Ising model on the triangular bilayer, with J₁, J₁′, J₂, Y and h

The infinite triangular bilayer consists of the integer points (x, y, z) with z = 0 or 1, with metric R² = x² + xy + y² + z². Each site has a spin σ = ±1, and H = Σ J σᵢσⱼ + Σ Y σᵢσⱼσₖσₗ − Σ h σᵢ, counting each pair once, with couplings labelled by symmetry class. Y acts on every image of the square (0,0,0), (1,0,0), (0,0,1), (1,0,1) (3/2 per site).

class | R² | example | pairs per site
1 | 1 | (0,0,0) to (1,0,0), Δz = 0 | 3
1′ | 1 | (0,0,0) to (0,0,1), Δz = ±1 | 1/2
2 | 2 | (0,0,0) to (1,0,1) | 3

Bound the ground-state energy per site, E₀, for (J₁, J₁′, J₂, Y, h) = (4, −1, 2, −1, 1), (3, 1, 1, 1, 1) and (4, 3, 2, 1, 41).

With spatial averages M = ⟨σ⟩, C = ⟨σᵢσⱼ⟩ and U = ⟨σᵢσⱼσₖσₗ⟩, the energy per site is E = 3J₁C₁ + (1/2)J₁′C₁′ + 3J₂C₂ + (3/2)YU − hM. An inequality that holds in every state of a small cluster can be averaged over all the cluster's symmetry images. That makes it a linear constraint on these moments in any configuration, periodic or not. Below, a, b, c, … are the values on a cluster's sites, in order, and brackets give the classes of their pairs. Each step adds a constraint that the last optimum violates, and minimizes E again. The steps were picked from a wider search, with the final certificate known.

For (4, −1, 2, −1, 1), E = −M + 12C₁ − (1/2)C₁′ + 6C₂ − (3/2)U. Term by term, E ≥ −21 at the moments (M, C₁, C₁′, C₂, U) = (1, −1, 1, −1, 1).
On the pair a (0,0,0), b (1,0,0) [in class 1], L₁ = ⟨(1−a)(1−b)⟩ = 1 − 2M + C₁ ≥ 0. It was −2 at the last optimum; now linear programming gives E ≥ −20 at (0, −1, 1, −1, 1).
On the equilateral triangle a (0,0,0), b (1,0,0), c (0,1,0) [all pairs in class 1], ⟨(a+b+c)²⟩ = 3 + 6C₁ ≥ 1, as the sum is odd, so L₂ = 1 + 3C₁ ≥ 0. It was −2; now E ≥ −37/3 at (1/3, −1/3, 1, −1, 1).
On (0,0,0), (1,0,1) [in class 2], L₃ = ⟨(1−a)(1−b)⟩ = 1 − 2M + C₂ ≥ 0. It was −2/3; now E ≥ −12 at (0, −1/3, 1, −1, 1).
On (0,0,0), (0,1,0), (1,0,1) [ab in class 1; ac, bc in 2], (a+b+c)² ≥ 1 gives L₄ = 1 + C₁ + 2C₂ ≥ 0. It was −4/3; now E ≥ −25/3 at (1/3, −1/3, 1, −1/3, 1).
The certificate is E + 25/3 = (1/2)L₁ + (17/6)L₂ + 3L₄ + (1/2)(1 − C₁′) + (3/2)(1 − U), in which no term is negative. From above, a search of periodic cells suggests σ = −1 only where x − y ≡ 0 mod 3 (6-site cell). Per cell 12 of 18, 0 of 3 and 12 of 18 pairs are antiparallel, which matches the optimum, so E₀ = −25/3.
Relative to the ordering energy (a uniformly random configuration’s energy minus this one’s), 25/3, the gap went 152%, 140%, 48%, 44%, 0, and dropping one constraint reopens it to 68% (L₂) or 44% (L₄). Dropping just L₁ costs nothing. For general couplings the multipliers are h/2 on L₁, (6J₁ − 3J₂ − h)/6 on L₂, 3J₂/2 on L₄, −J₁′/2 on (1 − C₁′) and −3Y/2 on (1 − U). Varying h alone, the proof holds for 0 ≤ h ≤ 18.

For (3, 1, 1, 1, 1), E = −M + 9C₁ + (1/2)C₁′ + 3C₂ + (3/2)U. With L₁ to L₄, E ≥ −19/3 at (1/3, −1/3, −1, −1/3, −1).
On (0,0,0), (0,0,1) [in class 1′], L₅ = ⟨(1−a)(1−b)⟩ = 1 − 2M + C₁′ ≥ 0. It was −2/3; now E ≥ −6 at (1/3, −1/3, −1/3, −1/3, −1).
On the square a (0,0,0), b (1,0,0), c (0,0,1), d (1,0,1) [ab, cd in 1; ac, bd in 1′; ad, bc in 2; abcd in U], ⟨(1−a)(1−b)(1−c)(1−d) + (1+a)(1+b)(1+c)(1+d)⟩ = 2 + 4C₁ + 4C₁′ + 4C₂ + 2U, so L₆ = 1 + 2C₁ + 2C₁′ + 2C₂ + U ≥ 0. It was −2; now E ≥ −11/2 at (1/3, −1/3, 2/3, −1/3, −1).
On the sites of L₆, ⟨(1−a)(1−b)(1+c)(1+d) + (1+a)(1+b)(1−c)(1−d)⟩ = 2 + 4C₁ − 4C₁′ − 4C₂ + 2U, so L₇ = 1 + 2C₁ − 2C₁′ − 2C₂ + U ≥ 0. It was −4/3; now E ≥ −14/3 at (1/3, −1/3, 1/3, −1/3, −1/3).
On a (0,0,0), b (1,0,0), c (0,1,0), d (0,0,1), e (1,0,1), f (0,1,1) [ab, ac, bc, de, df, ef in 1; ad, be, cf in 1′; ae, af, bd, bf, cd, ce in 2], ⟨(a+b+c+d+e+f−1)²⟩ = 7 − 12M + 12C₁ + 6C₁′ + 12C₂ ≥ 1, so L₈ = 1 − 2M + 2C₁ + C₁′ + 2C₂ ≥ 0. It was −2/3; now E ≥ −13/3 at (0, −1/3, 1/3, −1/3, −1/3).
The certificate is E + 13/3 = (4/3)L₂ + L₄ + (3/4)L₆ + (3/4)L₇ + (1/2)L₈. Take σ = −1 only at (0,0,0), (1,0,0), (0,0,1), with periods (1,1,0), (−1,2,0) (6-site cell). Per cell 12 of 18, 1 of 3 and 12 of 18 pairs are antiparallel, which matches the optimum, so E₀ = −13/3.
Relative to the ordering energy, 13/3, the gap went 46%, 38%, 27%, 7.7%, 0, and dropping one constraint reopens it to 62% (L₂), 31% (L₄), 23% (L₆), 23% (L₇) or 7.7% (L₈). The simpler choice of σ = −1 only where y + z ≡ 0 mod 2 (4-site cell) has moments (0, −1/3, −1, 1/3, 1), so the certificate's nonzero terms are L₄ = 4/3 and L₇ = 8/3, and it lies 4/3 + (3/4)·(8/3) = 10/3 above the lower bound.

For (4, 3, 2, 1, 41), E = −41M + 12C₁ + (3/2)C₁′ + 6C₂ + (3/2)U. With L₁ to L₈, E ≥ −22 at (1/2, 0, 0, 0, −1).
On a (0,0,0), b (1,0,0), c (0,1,0), d (0,0,1), e (1,0,1) [ab, ac, bc, de in 1; ad, be in 1′; ae, bd, cd, ce in 2], ⟨(a+b+c+d+e−2)²⟩ = 9 − 20M + 8C₁ + 4C₁′ + 8C₂ ≥ 1, so L₉ = 2 − 5M + 2C₁ + C₁′ + 2C₂ ≥ 0. It was −1/2; now E ≥ −108/5 at (3/5, 1/5, 1/5, 1/5, −3/5).
On the sites of L₈, ⟨(a+b+c+d+e+f−3)²⟩ = 15 − 36M + 12C₁ + 6C₁′ + 12C₂ ≥ 1, so L₁₀ = 7 − 18M + 6C₁ + 3C₁′ + 6C₂ ≥ 0. It was −4/5; now E ≥ −64/3 at (2/3, 1/3, 1/3, 1/3, −1/3).
The certificate is E + 64/3 = 7L₁ + 7L₃ + (7/2)L₅ + (3/2)L₇ + (1/3)L₁₀. Take σ = −1 only at (0,0,1), with periods (1,1,0), (−1,2,0) (6-site cell). Per cell 6 of 18, 1 of 3 and 6 of 18 pairs are antiparallel, which matches the optimum, so E₀ = −64/3.
Relative to the ordering energy, 64/3, the gap went 3.1%, 1.3%, 0, and dropping one constraint reopens it to 11% (L₁), 22% (L₃), 17% (L₅), 7.8% (L₇) or 1.3% (L₁₀). For general couplings the multipliers are (h − J₁′ − 6J₂ − 12Y)/2 on L₁, (h − 6J₁ − J₁′)/2 on L₃, (J₁′ + 6Y + h − 6J₁ − 6J₂)/4 on L₅, 3Y/2 on L₇ and (6J₁ + J₁′ + 6J₂ + 6Y − h)/12 on L₁₀. Varying h alone, the proof holds for 27 ≤ h ≤ 45. Below 27 the structure is beaten by σ = −1 only where x − y ≡ 0 mod 3 (6-site cell), with moments (1/3, −1/3, 1, −1/3, 1). Above 45 it is beaten by σ = +1 everywhere, with moments (1, 1, 1, 1, 1).

The searches whose results were kept took 0.8 s.